Relaxation rate of a birth–death process with division

A count n = 0, 1, 2, … rises by one at rate b(n) = 4 + 6n (inflow + division) and falls by one at rate d(n) = 0.5n(n − 1) + 12n/(n + 1) (pairwise competition + Michaelis–Menten removal). Bound the generator's gap Δ, with no cut-off on n.

Bounds are rounded outwards (lower ones down, upper ones up), and the constant B in Hardy's inequality is rounded up. Percentages come from the printed bounds.

For any observable f, the differences f(n+1) − f(n) decay under a tridiagonal matrix whose row n is −d(n), a(n) = b(n) + d(n+1), −b(n+1). Constants drop out, so its lowest level is Δ. A positive trial vector with successive ratios v(n) gives Chen's Barta-type bound Δ ≥ inf κ(n), κ = a(n) − d(n)/v(n−1) − b(n+1)v(n).
With v = 1, κ = (n³ − 3n² − 16n)/[(n + 1)(n + 2)], and runs 0, −3, −3, −2.4, −1.6, −5/7, …. Its least value is at n = 1, and gives no bound.

From π(n+1)/π(n) = b(n)/d(n+1), the equilibrium π runs 0.022, 0.014, 0.016, 0.021, 0.030, 0.042, 0.057, 0.072, 0.085, 0.095, 0.098, 0.095, 0.087, 0.074, 0.059, 0.045, 0.032, 0.022, 0.014, 0.0086, 0.0051, 0.0028, …, with median 10 and peaks at 0 and 10. Hardy's inequality gives Δ ≥ 1/(4B), where B is the largest product of a tail's probability and the resistance Σ1/(πb) between it and the median. From the unrounded π, the largest on each side are 0.021557 × 27.645 for n ≤ 0 and 0.26563 × 0.46023 for n ≥ 13. So Δ ≥ 1/(4 × 0.596) ≥ 0.419.

To force κ ≥ x, take p(n) = b(n+1)v(n) from the pivots p(n) = a(n) − x − b(n)d(n)/p(n−1):
n | b | d | a | p at x = 1.24, rounded down | at 1.25, up
0 | 4 | 0 | 10 | 8.76 | 8.75
1 | 10 | 6 | 19 | 10.91 | 10.9
2 | 16 | 9 | 28 | 13.56 | 13.54
3 | 22 | 12 | 37.6 | 16.89 | 16.86
4 | 28 | 15.6 | 48 | 20.89 | 20.85
5 | 34 | 20 | 415/7 | 25.49 | 25.43
6 | 40 | 177/7 | 71.5 | 30.58 | 30.48
7 | 46 | 31.5 | 254/3 | 36.04 | 35.88
8 | 52 | 116/3 | 98.8 | 41.77 | 41.52
9 | 58 | 46.8 | 1253/11 | 47.68 | 47.29
10 | 64 | 615/11 | 130 | 53.71 | 53.09
11 | 70 | 66 | 1912/13 | 59.81 | 58.81
12 | 76 | 1002/13 | 1156/7 | 65.96 | 64.29
13 | 82 | 624/7 | 184.2 | 72.13 | 69.26
14 | 88 | 102.2 | 204.25 | 78.32 | 73.15
15 | 94 | 116.25 | 3830/17 | 84.53 | 74.66
16 | 100 | 2232/17 | 742/3 | 90.77 | 70.23
17 | 106 | 442/3 | 5137/19 | 97.07 | 46.75
18 | 112 | 3123/19 | 294.4 | 103.5 | −100.6
19 | 118 | 182.4 | 2236/7 | 110.2 | –
20 | 124 | 1410/7 | 3800/11 | 117.5 | –
21 | 130 | 2436/11 | 8567/23 | 126.2 | –
22 | 136 | 5577/23 | 400.5 | 137.9 | –
23 | 142 | 264.5 | 429.52 | 155.9 | –
24 | 148 | 287.52 | 5974/13 | – | –
As p(23) ≥ b(24), continue with v = 1. Then κ(24 + j) − 1.24 ≥ (25j³ + 1694j² + 37619j + 272650)/[25(j + 25)(j + 26)] ≥ 0, so Δ ≥ 1.24. The pivot −100.6 shows that a finite block has a level at or below 1.25, so Δ ≤ 1.25.

The same two tests, with x optimized:
pivots kept | tail v | Δ ≥ | Δ ≤ | width over the best upper bound | seconds
4 | 1 | none | 2.69 | – | 0.1
8 | 1 | none | 1.53 | – | 0.1
12 | 1 | 1.08 | 1.313 | 19% | 0.1
15 | 1 | 1.220 | 1.264 | 3.5% | 0.1
19 | 1 | 1.2405 | 1.2447 | 0.34% | 0.1
23 | 1 | 1.24171 | 1.24198 | 0.022% | 0.1
27 | 1 | 1.24176 | 1.24178 | 0.0016% | 0.1

So 1.24176 ≤ Δ ≤ 1.24178, a width of 0.0016% of the upper bound. Hardy reaches 34% of that bound. The test function n has ⟨b⟩/Var n ≈ 63.34/17.85, about 2.86 times that bound (uncertified).